Ising model on the star lattice: how to share the energy among clusters

The infinite star lattice has sites (0,−5), (−5,0), (5,0), (3,1), (1,3), (0,5), repeated with periods (4,4) and (−4,8), with metric R² = x² + xy + y². Each site has a spin σ = ±1, and H = Σ J σᵢσⱼ, counting each pair once, with couplings labelled by symmetry class.

class | R² | example | pairs per site
1 | 3 | (5,0) to (3,1) | 1
2 | 4 | (3,1) to (1,3) | 1/2
3 | 13 | (5,0) to (1,3) | 2
4 | 25 | (5,0) to (0,5) | 1

Bound the ground-state energy per site, E₀, for (J₁, J₂, J₃, J₄) = (4, 2, −1, 1), (6, −4, 2, 1) and (3, −2, 1, −1).

With spatial averages C = ⟨σᵢσⱼ⟩, the energy per site is E = J₁C₁ + (1/2)J₂C₂ + 2J₃C₃ + J₄C₄. If a cluster's energy ε averages to E over its symmetry images, then E₀ ≥ min ε. Equal shares divide each coefficient by the number of such terms in the cluster. Optimized shares, from a linear program, move weight between terms that are congruent under the lattice's symmetries. Consistent marginals also allow differences of congruent products that are not in H, which average to zero too. Every bound is checked exactly on all states. The clusters need not be nested, and a site's letter also stands for its value.

sites | cluster | terms in C₁, C₂, C₃, C₄ | states up to symmetry
4 | a (5,0), b (3,1), c (1,3), d (0,5) | 2, 1, 2, 1 | 10
6 | a (4,−1), b (5,0), c (3,1), d (1,3), e (−1,4), f (0,5) | 6, 1, 4, 2 | 24
7 | a (4,−1), b (9,−1), c (5,0), d (7,0), e (3,1), f (1,3), g (−1,4) | 5, 2, 6, 2 | 72
10 | a (4,−3), b (4,−1), c (5,0), d (7,0), e (3,1), f (1,3), g (−3,4), k (−1,4), l (0,5), m (0,7) | 6, 5, 12, 2 | 288
12 | a (1,−4), b (3,−4), c (−1,−3), d (4,−3), e (−3,−1), f (4,−1), g (−4,1), k (3,1), l (−4,3), m (1,3), o (−3,4), p (−1,4) | 6, 6, 12, 6 | 382

The 6-site cluster can be checked by hand. The table below lists its states up to symmetry and a flip of all spins, with their sums of the terms in C₁, C₂, C₃, C₄, and their energies.
For (4, 2, −1, 1), equal shares for (C₁, C₂, C₃, C₄) are (2/3, 1, −1/2, 1/2), which gives ε₁ ≥ −16/3. Adding (1/3)(ab + ef) − (1/6)(ac + bc + de + df), which averages to 0, gives ε₁′ ≥ −4.
For (6, −4, 2, 1), equal shares are (1, −2, 1, 1/2), which gives ε₂ ≥ −7. Adding (1/3)(ab + ef) − (1/6)(ac + bc + de + df), which averages to 0, gives ε₂′ ≥ −17/3.
For (3, −2, 1, −1), equal shares are (1/2, −1, 1/2, −1/2), which gives ε₃ ≥ −5. Adding (1/3)(ab + ef) − (1/6)(ac + bc + de + df), which averages to 0, gives ε₃′ ≥ −11/3.

abcdef | sums of its terms | 6ε₁ | ε₁′ | 2ε₂ | 3ε₂′ | 2ε₃ | 3ε₃′
++++++ | 6, 1, 4, 2 | 24 | 4 | 18 | 27 | 6 | 9
+++++− | 2, 1, 2, 0 | 8 | 1 | 4 | 5 | 2 | 2
++++−− | 2, 1, 0, −2 | 8 | 2 | −2 | −1 | 2 | 5
+++−++ | 2, −1, 0, 2 | 8 | 2 | 10 | 17 | 2 | 5
+++−+− | 2, −1, −2, 0 | 8 | 1 | 4 | 5 | 2 | 2
+++−−− | 6, −1, −4, −2 | 24 | 4 | 6 | 9 | 6 | 9
++−++− | −2, −1, 2, 0 | −20 | −3 | 4 | 7 | 2 | 4
++−+−− | −2, −1, 4, −2 | −32 | −4 | 6 | 13 | 6 | 13
++−−++ | −2, 1, −4, 2 | 16 | 4 | −14 | −17 | −10 | −11
++−−+− | −2, 1, −2, 0 | 4 | 1 | −12 | −17 | −6 | −8
+−+++− | −2, 1, 0, 2 | 4 | 0 | −6 | −11 | −6 | −11
+−++−+ | −2, 1, 0, −2 | −8 | −2 | −10 | −17 | −2 | −5
+−+−+− | −2, −1, 0, 2 | −8 | −2 | 2 | 1 | −2 | −5
+−+−−+ | −2, −1, 0, −2 | −20 | −4 | −2 | −5 | 2 | 1

For (4, 2, −1, 1), take σ = −1 only at (3,−4), (−1,−3), (4,−1), (5,0), (−4,1), (1,3), (−3,4), (7,5), (0,7), with periods (12,0), (0,12) (18-site cell). Its moments (C₁, C₂, C₃, C₄) are (−1/3, −1, 1/3, −1), so E₀ ≤ −4. The table gives a lowest state of each cluster under equal shares, and its lower bounds. Gaps, in brackets, are relative to the ordering energy (a uniformly random configuration’s energy minus this one’s), 4. Consistent marginals gain nothing over optimized shares on these clusters. An entry “same” repeats the bound to its left.

sites | lowest state | equal | optimized
4 | +−+− | −8 (100%) | same
6 | ++−+−− | −16/3 (33%) | −4
7 | +−−+−+− | −76/15 (27%) | −4
10 | +−+−+−−+−+ | −4 | same
12 | +−−++−−++−−+ | −8 (100%) | same

So E₀ = −4. On 6 sites equal shares pick ++−+−−, which, averaged over the cluster's symmetries, gives ⟨ac⟩ = −1 but ⟨ab⟩ = 1, although these are congruent.

For (6, −4, 2, 1), take σ = +1 only where x + y ≡ 0 mod 2 (6-site cell). Its moments are (−1/3, 1, −1/3, −1/3), so E₀ ≤ −17/3. Gaps, in brackets, are relative to the ordering energy, 17/3. Consistent marginals gain nothing over optimized shares on these clusters.

sites | lowest state | equal | optimized
4 | +−−+ | −11 (94%) | same
6 | ++−−++ | −7 (24%) | −17/3
7 | ++−−++− | −124/15 (46%) | −17/3
10 | ++−−++−−++ | −19/3 (12%) | −17/3
12 | ++−−−−++++−− | −11 (94%) | same

So E₀ = −17/3.

For (3, −2, 1, −1), take σ = +1 only where x ≡ 0, 5, 7 mod 12 (18-site cell). Its moments are (−1/3, 1, −1/3, 1), so E₀ ≤ −11/3. Gaps, in brackets, are relative to the ordering energy, 11/3. Consistent marginals gain nothing over optimized shares on these clusters.

sites | lowest state | equal | optimized
4 | +−−+ | −7 (91%) | same
6 | ++−−++ | −5 (36%) | −11/3
7 | ++−−−−+ | −67/15 (22%) | −11/3
10 | ++++−−++++ | −11/3 | same
12 | ++−−−−++++−− | −7 (91%) | same

So E₀ = −11/3.

The linear programs for the two largest clusters took 0.1 s on 10 sites and 0.1 s on 12 sites.